Quantum Max Cut on a ring of 12 with one edge capped, with weights

On 13 qubits, hᵢⱼ = (1 − SWAPᵢⱼ)/2 projects on a singlet. Bound the top eigenvalue λ of Σ w hᵢⱼ over the 14 edges:
w = 3 on 6–7, 8–9
w = 2 on 1–2, 1–12, 1–13, 2–3, 2–13, 5–6, 7–8, 9–10
w = 1 on 3–4, 4–5, 10–11, 11–12

Bounds are rounded outwards (lower ones down, upper ones up). Percentages come from the printed bounds, and the share of λ that the matching achieves is rounded down.

Any state's score bounds λ from below. A maximum cut, {1,3,5,7,9,11,13} | {2,4,6,8,10,12}, misses 1–13, and scores 24/2 as a product state. Singlets on the matching 1–12, 2–3, 4–5, 6–7, 8–9, 10–11 leave 1/4 on the other edges, and score 12 + 14/4 = 15.5.

From above, a star of d edges has Σh ≤ (d+1)/2, so the positive parts of 2⟨h⟩ − 1 form a fractional matching. Its dual, yᵢ + yⱼ ≥ w with y = 2 on {1,2,6,9} and 1 on {4,7,8,11} (0 elsewhere), gives λ ≤ (26 + 12)/2 = 19.

Squares of Hermitian operators are nonnegative, and expand by h² = h and {hᵢⱼ, hᵢₖ} = (hᵢⱼ + hᵢₖ − hⱼₖ)/2. Images are under (1 2)(3 12)(4 11)(5 10)(6 9)(7 8).
  (4 − h₁,₂ − 3h₁,₁₂ − 2h₁,₁₃)² = 16 − 4.5h₁,₂ − 10.5h₁,₁₂ − 8h₁,₁₃ − 1.5h₂,₁₂ − h₂,₁₃ − 3h₁₂,₁₃, weight 16, 2 images
  (4 − 3h₄,₅ − 2h₅,₆)² = 16 − 12h₄,₅ − 9h₅,₆ − 3h₄,₆, weight 21, 2 images
  (4 − 2h₅,₆ − 3h₆,₇)² = 16 − 9h₅,₆ − 12h₆,₇ − 3h₅,₇, weight 35, 2 images
  (4 − 3h₆,₇ − 2h₇,₈)² = 16 − 12h₆,₇ − 9h₇,₈ − 3h₆,₈, weight 28, 2 images
  (4 − 3h₁,₁₂ − 2h₁₁,₁₂)² = 16 − 12h₁,₁₂ − 9h₁₁,₁₂ − 3h₁,₁₁, weight 28, 2 images
  (3 − 2(h₁,₂ + h₁,₁₃ + h₂,₁₃))² = 9 − 6(h₁,₂ + h₁,₁₃ + h₂,₁₃), weight 60
The weighted sum is ≥ 0, with constant 2×16×16 + 2×21×16 + 2×35×16 + 2×28×16 + 2×28×16 + 60×9 = 4636. Dropping non-edges, each coefficient of −h should reach 252w:
  1–2: 2×16×4.5 + 60×6 = 504
  1–12, 2–3: 16×10.5 + 28×12 = 504
  1–13, 2–13: 16×8 + 16×1 + 60×6 = 504
  3–4, 11–12: 28×9 = 252
  4–5, 10–11: 21×12 = 252
  5–6, 9–10: 21×9 + 35×9 = 504
  6–7, 8–9: 35×12 + 28×12 = 756
  7–8: 2×28×9 = 504
So λ ≤ 4636/252 < 18.3969.

Diagonalization certifies 17.1127 ≤ λ ≤ 17.1128. Measured from the lower end, the stars are 11% off and these squares 7.5%. At level k of a hierarchy, a semidefinite program finds the best sum of squares of degree-k polynomials in Paulis or swaps:
  Pauli level 1 (42 moments): λ ≤ 23.6975, 38% off
  swap level 1 (1137 moments, 0.7 s): λ ≤ 17.4724, 2.1% off
  Pauli level 2 (1137 moments, 2 s): λ ≤ 17.1895, 0.45% off
  swap level 1 plus products of two edges (2675 moments, 8 s): λ ≤ 17.1355, 0.13% off

Uncertified ⟨h⟩ at swap level 1 (in brackets, the top eigenstate), for one edge of each symmetry class: 0.32 (0.31) on 1–2, 0.82 (0.84) on 1–12, 0.56 (0.53) on 1–13, 0.59 (0.49) on 3–4, 0.80 (0.84) on 4–5, 0.61 (0.54) on 5–6, 0.83 (0.87) on 6–7, 0.56 (0.46) on 7–8. The relaxation puts 24.134 on the 78 pairs within {1…13}, where a total spin ≥ 1/2 allows (13 − 1)(13 + 3)/8 = 24. That constraint alone gives 17.4644, closing 2% of the gap.

By the printed squares alone, the matching achieves 15.5/18.3969 ≥ 84.2% of λ.